A local energy with a node for a Hulthén potential with exponential terms

A particle in three dimensions has H = −∇² + V with V = −16/(e^r − 1) + 16e^(−r) (ħ²/2m = 1). E₀ < E₁ < … are its levels among s states. Bound the excited level E₁.

Bounds are rounded outwards (lower ones down, upper ones up). Gaps and percentages come from the rounded numbers as printed.

On u = rψ, with u(0) = 0, H acts as −u″ + Vu. Put z = 1 − e^(−r) ∈ (0, 1), so that z′ = 1 − z and V = −16/z + 32 − 16z.

Let ξ = P exp(−∫W dr) have one node. States that vanish at ξ's node form a subspace of codimension one, on which Barta's argument works on each side, so E₁ ≥ inf U with U = Hξ/ξ = V + W′ − W² + (2WP′ − P″)/P. W is chosen to cancel the pole, and primes mean d/dr.

Take P = z − 3/16 and W = 7/2 − 3/(4z). Then
  2WP′ − P″ = −3/(2z) + 19/2 − 8z = (8/z − 8)(z − 3/16)
  V + W′ − W² = 3/(16z²) − 23/(2z) + 79/4 − 16z
  U = 3/(16z²) − 7/(2z) + 47/4 − 16z
  z²(U + 31/4) = 3/16 − 7z/2 + 39z²/2 − 16z³ = (z − 1/10)²(5347/330 − 16z) + (16/165)(z − 41/80)² ≥ 0
so E₁ ≥ −31/4 > −7.8.

Upper bound. The eigenvalues of H on any two-dimensional subspace, its Ritz values, lie above E₀ and E₁ in turn. Take φ = z e^(−2r) and the orthogonal χ = (z − 3/7)φ. Matrix elements are taken as (g, Hh) = ∫(g′h′ + Vgh). Averaging over the normalized φ², ⟨zⁿ⁺¹⟩/⟨zⁿ⟩ = (n + 3)/(n + 7), so ⟨1/z²⟩ = 15, ⟨1/z⟩ = 3, ⟨z⟩ = 3/7, ⟨z²⟩ = 3/14 and ⟨z³⟩ = 5/42. Then
  (φ, Hφ) = ⟨1/z² − 22/z + 41 − 16z⟩ = 15 − 66 + 41 − 48/7 = −118/7
  (φ, Hχ) = ⟨−3/(7z²) + 80/(7z) − 305/7 + 356z/7 − 16z²⟩ = −45/7 + 240/7 − 305/7 + 1068/49 − 24/7 = 130/49
  (χ, Hχ) = ⟨9/(49z²) − 282/(49z) + 1657/49 − 3560z/49 + 432z²/7 − 16z³⟩ = 135/49 − 846/49 + 1657/49 − 10680/343 + 648/49 − 40/21 = −526/1029
  ‖χ‖² = ⟨9/49 − 6z/7 + z²⟩ = 9/49 − 18/49 + 3/14 = 3/98
The Ritz values solve (E + 118/7)(E + 1052/63) = 33800/147, so E₀ ≤ −151/9 − √((5/63)² + 33800/147) = −151/9 − 5√745/9 < −31.9 and E₁ ≤ −151/9 + √((5/63)² + 33800/147) = 5√745/9 − 151/9 < −1.6.

So −7.8 ≤ E₁ ≤ −1.6, a gap of 15% of the spacing E₁ − E₀ (41.1). Numerically (uncertified) E₁ ≈ −1.82. On the same scale the lower bound misses it by 15%, and the upper by 0.54%.